Two-electron density-matrix bounds for cyanogen bromide (BrCN), (16e, 12o)

The model geometry is linear, with these bond lengths in Å: C–Br 1.78; C–N 1.16. H is the Coulomb Hamiltonian of 16 electrons in the 12 natural orbitals of a ¹A₁ CASSCF/cc-pVDZ solution, with 16 inner orbitals (9 a₁, 1 a₂, 3 b₁, 3 b₂) kept full. This finite model is defined by its integrals in double precision, and its lower bounds say nothing about the continuum.

Orbitals (C2v labels; main atomic weights):
1 (a₁): Br 4sσ
2 (b₁), 3 (b₂): Br 4pπ
4 (a₁): mainly s (σ); N 2s 78%, C 2p 8%
5 (a₁): σ(C–N); N 2p 67%, C 2s 21%
6 (a₁): σ(C–Br); Br 4p 51%, C 2p 29%
7 (b₁), 8 (b₂): π(C–N); N 2p 53%, C 2p 46%
9 (b₁), 10 (b₂): π*(C–N); C 2p 50%, N 2p 46%
11 (a₁): σ*(C–Br); C 2s 41%, Br 4p 38%
12 (a₁): σ*(C–N); C 2p 39%, N 2s 19%, N 2p 19%

The determinant Φ with occupations |222222220000⟩ lies at −2664.6691 hartree. E is H's lowest singlet eigenvalue, in millihartree (mEh) from there, and −E will be called the correlation energy. How closely does each positivity condition bound E, and what does it forbid?

Energy bounds are rounded outwards (lower ones down, upper ones up). The gaps and percentages that follow come from the printed numbers, and are rounded down where marked ≥.

⟨H⟩ is linear in the one- and two-electron density matrices (the moments), so its minimum under conditions that every state obeys is a lower bound, here certified in interval arithmetic. The minimizing moments are called the optimum. With annihilators a, occupations n = a†a and their total N, ⟨B†B⟩ ≥ 0 for any linear combination B of monomials aa (D), a†a† (Q) or a†a (G). For aaa (T1) or a†aa (T2), the three-electron terms cancel in ⟨B†B + BB†⟩ ≥ 0. The moments are spin-invariant, and obey the sum rules ⟨X(N − 16)⟩ = ⟨XS_z⟩ = 0 for X = 1 or a†a. So the 16 electrons form 36 singlet and 84 triplet pairs, and the 8 holes 10 and 18. The 1,599 distinct moments fill blocks of these sizes.
operators | A₁ | A₂ | B₁ | B₂
D, Q, spin 0 | 33 | 9 | 18 | 18
D, Q, spin 1 | 21 | 9 | 18 | 18
G, spin 0 | 54 | 18 | 36 | 36
G, spin 1 | 54 | 18 | 36 | 36
T1, spin 1/2 | 178 | 108 | 143 | 143
T1, spin 3/2 | 56 | 54 | 55 | 55
T2, spin 1/2 | 540 | 324 | 432 | 432
T2, spin 3/2 | 234 | 162 | 198 | 198

H couples Φ by V = 248 mEh to a function with occupations |222222111100⟩ that lies Δ = 1194 above it, so those two alone reach about Δ/2 − √(V² + Δ²/4) = −49. Full CI (18,153 ¹A₁ functions) gives a state Ψ with the leading weights |222222220000⟩ 0.908, |222222111100⟩ 0.018, |222222022000⟩ 0.015, |222222200200⟩ 0.015, |222220220020⟩ 0.0062, |222212121010⟩ 0.0040 and occupations 1.999, 1.997, 1.997, 1.993, 1.978, 1.971, 1.937, 1.937, 0.069, 0.069, 0.037, 0.017. Ψ proves E ≤ −162.584 and is numerically exact, so a lower bound's gap to that is its own slack. Among cheaper upper bounds, CISD (173 functions) gives −148.8, CISDT (1,093 functions) gives −150.4 and CISDTQ (4,305 functions) gives −162.07.

In the ladder, Pauli caps each spin orbital at one electron. An eigenvalue is the least value of a condition's mean square over B with coefficients of norm 1, and the last column has those below −10⁻⁵ of the next two conditions, at each optimum.
conditions | E ≥ | gap | gap over −E | seconds | eigenvalues
D | −27193 | 27030.416 | 16626% | 2.1 | Q −7.0, G −56
D+Pauli | −18739 | 18576.416 | 11426% | 2.9 | Q −1.0, G −14
DQ | −1286 | 1123.416 | 691% | 1.7 | G −2.2, T1 −0.39
DG | −218.0 | 55.416 | 34% | 2.6 | Q −0.077, T1 −0.070
DQG | −183.4 | 20.816 | 13% | 3.0 | T1 −0.0086, T2 −0.012
DQG+T1 | −175.32 | 12.736 | 7.8% | 6.0 | T2 −0.0051
DQG+T2 | −163.861 | 1.277 | 0.79% | 59 | –
DQG+T1+T2 | −163.861 | 1.277 | 0.79% | 71 | –

D alone lets orbital 1 [Br 4sσ] hold 7.82 electrons, and Pauli closes 31% of the D gap.

The D+Pauli optimum violates Q, for example on orbitals 1 [Br 4sσ] and 3 [Br 4pπ]. For B = a†₁↑a†₃↓, B†B = (1−n₁↑)(1−n₃↓) = 1 − n₁↑ − n₃↓ + n₁↑n₃↓ has the rounded mean 0.000 in Ψ, but −0.990 in that optimum. In all, Q closes 94% of the D+Pauli gap. Imposing this inequality alone gives E ≥ −17634, or 6.3% of the gain from Q. All of Q on these 2 orbitals gives E ≥ −17101, or 9.4% of that gain.

The DQ optimum violates G, for example on orbitals 9, 10 [π*(C–N)]. Take B₁ = a†₁₀↓a₉↓ and B₂ = a†₉↑a₁₀↑.
rounded mean of | Ψ | DQ
B₁†B₁ = n₉↓(1−n₁₀↓) = n₉↓ − n₉↓n₁₀↓ | 0.030 | −0.015
B₂†B₂ = (1−n₉↑)n₁₀↑ = n₁₀↑ − n₉↑n₁₀↑ | 0.030 | −0.015
B₁†B₂ = a†₉↓a₁₀↓a†₉↑a₁₀↑ = a†₉↑a†₉↓a₁₀↓a₁₀↑ | 0.005 | 0.149
The last column's −0.015 for B₁ is already impossible, and the cross term makes it worse. For B = B₁ − B₂, ⟨B†B⟩ = −0.015 − 0.015 − 2×0.149 = −0.328, against 0.050 in Ψ. In all, G closes 98% of the DQ gap. Imposing this 2×2 block alone gives E ≥ −1283, or 0.3% of the gain from G. All of G on these 2 orbitals gives E ≥ −1283, or 0.3% of that gain.

The DG optimum violates Q, for example on orbitals 6 [σ(C–Br)] and 11 [σ*(C–Br)]. For B = a†₆↑a†₁₁↑, B†B = (1−n₆↑)(1−n₁₁↑) = 1 − n₆↑ − n₁₁↑ + n₆↑n₁₁↑ has the mean 0.004 in Ψ, but −0.006 in that optimum. In all, Q closes 62% of the DG gap. Imposing this inequality alone gives E ≥ −216.7, or 3.8% of the gain from Q. All of Q on these 2 orbitals gives E ≥ −216.7, or 3.8% of that gain.

The DQG optimum violates T1, for example on orbitals 6 [σ(C–Br)], 11 [σ*(C–Br)] and 12 [σ*(C–N)]. Take B₁ = a₁₂↓a₁₂↑a₆↑ and B₂ = a₁₁↓a₁₁↑a₆↑ (braces are anticommutators).
rounded mean of | Ψ | DQG
{B₁†, B₁} = n₆↑n₁₂↑n₁₂↓ + (1−n₆↑)(1−n₁₂↑)(1−n₁₂↓) = 1 − n₆↑ − n₁₂↑ − n₁₂↓ + n₆↑n₁₂↑ + n₆↑n₁₂↓ + n₁₂↑n₁₂↓ | 0.0114 | 0.0108
{B₂†, B₂} = n₆↑n₁₁↑n₁₁↓ + (1−n₆↑)(1−n₁₁↑)(1−n₁₁↓) | 0.0040 | 0.0000
{B₁†, B₂} = [n₆↑ + (1−n₆↑)]a†₁₂↑a†₁₂↓a₁₁↓a₁₁↑ = a†₁₂↑a†₁₂↓a₁₁↓a₁₁↑ | 0.0026 | 0.0046
In the last column B₂ has a mean square of about zero, which by Cauchy–Schwarz leaves no room for such a cross term. For B = B₁ − 2B₂, ⟨B†B + BB†⟩ = 0.0108 + 4×0.0000 − 4×0.0046 = −0.0076, against 0.0170 in Ψ. In all, T1 closes 39% of the DQG gap. Imposing this 2×2 block alone gains next to nothing. All of T1 on these 3 orbitals gains next to nothing.

The DQG optimum violates T2, for example on orbitals 6 [σ(C–Br)], 7 [π(C–N)], 9 [π*(C–N)], 11 [σ*(C–Br)] and 12 [σ*(C–N)]. Take B₁ = a†₉↓a₁₂↑a₁₁↑, B₂ = a†₇↓a₁₂↑a₆↑ and B₃ = a†₇↓a₁₁↑a₆↑.
rounded mean of | Ψ | DQG
{B₁†, B₁} = (1−n₉↓)n₁₁↑n₁₂↑ + n₉↓(1−n₁₁↑)(1−n₁₂↑) = n₉↓ − n₉↓n₁₁↑ − n₉↓n₁₂↑ + n₁₁↑n₁₂↑ | 0.0293 | 0.0321
{B₂†, B₂} = n₆↑(1−n₇↓)n₁₂↑ + (1−n₆↑)n₇↓(1−n₁₂↑) | 0.0119 | 0.0096
{B₃†, B₃} = n₆↑(1−n₇↓)n₁₁↑ + (1−n₆↑)n₇↓(1−n₁₁↑) | 0.0053 | 0.0029
{B₁†, B₂} = [n₁₂↑ + (1−n₁₂↑)]a†₇↓a†₁₁↑a₉↓a₆↑ = a†₇↓a†₁₁↑a₉↓a₆↑ | 0.0000 | −0.0030
{B₁†, B₃} = −[n₁₁↑ + (1−n₁₁↑)]a†₇↓a†₁₂↑a₉↓a₆↑ = −a†₇↓a†₁₂↑a₉↓a₆↑ | −0.0040 | −0.0059
{B₂†, B₃} = [n₆↑(1−n₇↓) − (1−n₆↑)n₇↓]a†₁₂↑a₁₁↑ = (n₆↑ − n₇↓)a†₁₂↑a₁₁↑ | −0.0055 | −0.0059
For B = B₁ + 2B₂ + 3B₃, the last column gives ⟨B†B + BB†⟩ = 0.0321 + 4×0.0096 + 9×0.0029 − 4×0.0030 − 6×0.0059 − 12×0.0059 = −0.0216, against 0.0346 in Ψ. In all, T2 closes 94% of the DQG gap. Imposing this 3×3 block alone gains next to nothing. All of T2 on these 5 orbitals gives E ≥ −182.9, or 2.6% of the gain from T2.

The DQG+T1 optimum violates T2, for example on orbitals 1 [Br 4sσ], 7, 8 [π(C–N)] and 9, 10 [π*(C–N)]. Take B₁ = a†₁↓a₁₀↑a₉↑ and B₂ = a†₁↓a₈↑a₇↑.
rounded mean of | Ψ | DQG+T1
{B₁†, B₁} = (1−n₁↓)n₉↑n₁₀↑ + n₁↓(1−n₉↑)(1−n₁₀↑) = n₁↓ − n₁↓n₉↑ − n₁↓n₁₀↑ + n₉↑n₁₀↑ | 0.9345 | 0.9286
{B₂†, B₂} = (1−n₁↓)n₇↑n₈↑ + n₁↓(1−n₇↑)(1−n₈↑) | 0.0045 | 0.0027
{B₁†, B₂} = [(1−n₁↓) + n₁↓]a†₉↑a†₁₀↑a₈↑a₇↑ = a†₉↑a†₁₀↑a₈↑a₇↑ | 0.0487 | 0.0540
In the last column the cross term's size exceeds the Cauchy–Schwarz limit √(0.9286×0.0027) = 0.0501. For B = B₁ − 14B₂, ⟨B†B + BB†⟩ = 0.9286 + 196×0.0027 − 28×0.0540 = −0.0542, against 0.4529 in Ψ. In all, T2 closes 90% of the DQG+T1 gap. Imposing this 2×2 block alone gains next to nothing. All of T2 on these 5 orbitals gains next to nothing.

The optima's moments, here and above, are uncertified. In this selection, n with no arrow counts both spins, and S is an orbital's spin.
rounded mean of | Ψ | DQG+T1+T2 | DQG+T1 | DQG | DQ
n₁ | 1.999 | 1.999 | 1.999 | 1.999 | 1.996
n₂, n₃ | 1.997 | 1.997 | 1.993 | 1.995 | 1.928
n₄ | 1.993 | 1.993 | 1.992 | 1.990 | 1.430
n₅ | 1.978 | 1.977 | 1.975 | 1.970 | 1.504
n₆ | 1.971 | 1.970 | 1.969 | 1.965 | 1.801
n₇, n₈ | 1.937 | 1.935 | 1.930 | 1.926 | 1.484
n₉, n₁₀ | 0.069 | 0.071 | 0.077 | 0.082 | 0.540
n₁₁ | 0.037 | 0.038 | 0.047 | 0.048 | 0.899
n₁₂ | 0.017 | 0.017 | 0.019 | 0.021 | 0.465
a†₉↑a†₉↓a₇↓a₇↑ | −0.124 | −0.125 | −0.128 | −0.127 | −0.422
a†₁₁↑a†₁₁↓a₆↓a₆↑ | −0.080 | −0.081 | −0.080 | −0.086 | −0.052
a†₉↑a†₉↓a₄↓a₄↑ | −0.028 | −0.028 | −0.037 | −0.038 | 0.036
S₇·S₉ | −0.016 | −0.015 | −0.016 | −0.016 | 0.112
S₇·S₈ | −0.007 | −0.008 | −0.010 | −0.013 | 0.038

So −163.861 ≤ E ≤ −162.584. CISD provably holds at least 148.8/183.4 ≥ 81.1% of the correlation energy by DQG, and 148.8/163.861 ≥ 90.8% by DQG+T1+T2.